Umbrella motion of dichloroalumane

Let x measure the pyramidal distortion at Al in dichloroalumane (SMILES [Cl][AlH][Cl]), as mass-weighted distance from planarity along a relaxed path, in units of 1.1 √u Å. In cm⁻¹, on the whole line,

H = −13.9 d²/dx² + V, V = 3866x² − 783x⁴ + 146x⁶.

V was fitted to MP2/def2-TZVPP energies for |x| ≤ 1.4 (rms error 1 cm⁻¹); the rounded numbers define H. Bound the lowest even and odd levels, E₀ and E₁, and their difference δ. All claims are about this model, not about experiment.

Bounds, including derived ones and any figure marked "at most", are rounded outwards (lower ones down, upper ones up). Widths, ratios and the percentage come from the printed numbers.

V has a single minimum, at x = 0, with harmonic quantum 463.6. A tangent to V as a function of x² is an oscillator that lies under it:

V ≈ −0.2 + 2816.26x² + (0.0272 + 146x²)(x² − 2.6816)².

Dropping the last term gives E₀ ≥ 197.6, from −0.20 + √(13.9·2816.26). That falls short of the best upper bound below by 14% of the zero-point energy, 229.7. The tangent at x² = 2.682 gives E₁ ≥ 592.5, from −1.04 + 3√(13.9·2816.58).

Bazley and Fox keep part of what was dropped: R² ≥ RPR for any projector P. For that take

V = −2927.75 + 3750.5x² + (239 + 146x²)(x² − 3.5)².

Its oscillator has states |n⟩ at −2927.75 + 228.324(2n + 1), and R = x² − 3.5 has ⟨n|R|n⟩ = 0.03044(2n + 1) − 3.5 and ⟨n + 2|R|n⟩ = 0.03044√((n + 1)(n + 2)). The rest of V is 239R² + 146(xR)². With P on the first N states of a given parity (in the last square, on x times those), only finitely many levels move. For N = 1, R|0⟩ = −3.47|0⟩ + 0.04305|2⟩ and xR|1⟩ = −0.5947|0⟩ − 0.8185|2⟩ + 0.02602|4⟩, so the even block is

[229.3, 35.4, −2.3; 35.4, −1687.9, −3.1; −2.3, −3.1, −872.7],

with lowest eigenvalue at least −1689; the first unmoved even level is 40.46. The smaller of the two bounds E₀, and is still below the tangent bound. Upper ends in the table are Ritz values in the same N + 2 states.

N | E₀ | E₁ | δ | width/final δ | time
1 | [−1689, 230] | [−1240, 685] | [−1470, 2374] | 8.4 | 7 ms
2 | [−699, 230] | [−254, 685] | [−484, 1384] | 4.1 | 8 ms
3 | [229.7169, 229.7183] | [684.9574, 684.9652] | [455.2391, 455.2483] | 2.0×10⁻⁵ | 9 ms
4 | [229.7182856, 229.7182869] | [684.9651382, 684.9651458] | [455.24685, 455.24687] | 4.4×10⁻⁸ | 9 ms
5 | [229.718286807, 229.718286818] | [684.965145630, 684.965145707] | [455.24685, 455.24686] | 2.2×10⁻⁸ | 10 ms

The two brackets separate at N = 3. At N = 2 the lower bound on E₀ is off by at most 930 and the upper one by at most 0.29. The last row also gives E₂ in [1131.8842, 1131.8843] and E₃ in [1570.6067, 1570.6069]. So the fundamental of dichloroalumane is 0.9820 times the harmonic one, and the next spacing, in [446.91905, 446.91916], is provably smaller than δ.

With the same V and other masses, and R chosen afresh for each:

change | kinetic coefficient | N | E₀ | δ | lower end/455.24685
D for H throughout | 9.16 | 5 | [186.799, 186.800] | [370.83, 370.84] | 0.815
T for H throughout | 7.36 | 5 | [167.570, 167.571] | [332.91, 332.92] | 0.731

Gaps and ratios use the printed bounds unless stated. Intermediate decimals and uncertified values are each rounded from full precision. The final bounds are the row N = 5, and the worked block is the row N = 1.